Three polarized electrons on a sphere around a monopole

Three polarized electrons move on a continuous sphere of radius R = 3 bohr, pierced evenly by seven flux quanta (all Landau levels, no Zeeman term). In units of R and ħ²/mR², and with kinetic momenta π, H = Σ½πᵢ² + ΣV over three pairs, with V = 3/r along the chord r. E is the lowest level with L = 15/2.

Bounds are rounded outwards (lower ones down, upper ones up). Gaps come from the printed numbers.

Shells l = 7/2, 9/2, 11/2, 13/2, … have energies 1.75, 6.25, 11.75, 18.25, … This symmetry first occurs in the configuration (7/2)³, and has 1, 2, 3, 3, 1, 7, 3, … multiplets at kinetic energies 5.25, 9.75, 14.25, 15.25, 18.75, 19.75, 21.75, … So r ≤ 2 gives E ≥ 5.25 + 3 × 1.5 = 9.75.

In Legendre polynomials 1/r = ΣPₖ and r = 4/3 − (4/5)P₁ − (4/21)P₂ − (4/45)P₃ − (4/77)P₄ − … By exchange symmetry and angular momentum J, that state and the first of some other symmetries have these numbers of pairs.
pair | J | ⟨1/r⟩ = ⟨P₀⟩ + ⟨P₁⟩ + … | ⟨r⟩ | L = 15/2 | L = 11/2 | L = 9/2 | L = 7/2
(7/2)², antisymmetric | 0 | 1 − 7/9 + 7/15 − 7/33 + 7/99 + … = 8/15 | 32/17 | 0 | 0 | 0 | 3/4
(7/2)², antisymmetric | 2 | 1 − 17/27 + 49/225 − 1/99 − 7/297 + … ≈ 0.562176 | 1.79741 | 0 | 5/6 | 13/42 | 5/12
(7/2)², antisymmetric | 4 | 1 − 23/81 − 7/45 + 101/1089 + 7/891 + … ≈ 0.653032 | 1.58174 | 15/22 | 13/22 | 150/77 | 3/4
(7/2)², antisymmetric | 6 | 1 + 7/27 − 7/45 − 119/1089 − 7/297 + … ≈ 0.968784 | 1.16656 | 51/22 | 52/33 | 49/66 | 13/12
For L = 15/2, first order is 5.25 + 3 × (0.44525 + 2.24582), so E ≤ 13.324. Bazley's V ≥ Π(ΠV⁻¹Π)⁻¹Π, with Π projecting on this configuration, puts 1/⟨r⟩ for ⟨1/r⟩, giving 5.25 + 3 × (0.43106 + 1.98719) ≈ 12.505, but the untouched levels start at 9.75, so only that much is proved.

Projecting V + c on all products under a kinetic cut leaves the others above cut − 3c. For example 1/(V + 16.3) ≈ 0.0526 − 0.00625P₁ − 0.00486P₂ − 0.00393P₃ − … Against Rayleigh–Ritz there, relative to the Coulomb shift 7.59:
cut | multiplets | c | lower | upper | gap | time
14.25 | 3 | 0.4 | 12.713 | 12.911 | 2.6% | 30 ms
19.75 | 10 | 2.3 | 12.808 | 12.868 | 0.79% | 50 ms
25.25 | 24 | 4.1 | 12.826 | 12.854 | 0.37% | 0.14 s
33.75 | 56 | 6.9 | 12.836 | 12.847 | 0.14% | 0.20 s
43.75 | 114 | 10.3 | 12.8391 | 12.8455 | 0.084% | 0.62 s
61.75 | 246 | 16.3 | 12.8413 | 12.8445 | 0.042% | 3.4 s
At the last cut c = 0 would give 12.8365. Altogether 12.8413 ≤ E ≤ 12.8445. In the trial state's main configurations, the projected (and trial) state has weight 0.922 (0.921) in (7/2)³, 0.073 (0.073) in (7/2)²(9/2), 0.003 (0.003) in (7/2)(9/2)² and 0.001 (0.001) in (7/2)²(11/2), and its pairs average P₁ ≈ 0.005 (0.005), P₂ ≈ −0.183 (−0.184) and P₃ ≈ −0.033 (−0.033).

The same method encloses those other symmetries' lowest levels.
symmetry | first in | first order | lowest level | against E
L = 11/2 | (7/2)³ | 5.25 + 3 × (0.46848 + 0.38588 + 1.52657) ≈ 12.393 | [12.1317, 12.1366] | 0.7047 to 0.7128 below
L = 9/2 | (7/2)³ | 5.25 + 3 × (0.17401 + 1.27214 + 0.71925) ≈ 11.746 | [11.5738, 11.5759] | 1.2654 to 1.2707 below
L = 7/2 | (7/2)³ | 5.25 + 3 × (0.40000 + 0.23424 + 0.48977 + 1.04952) ≈ 11.771 | [11.5926, 11.5959] | 1.2454 to 1.2519 below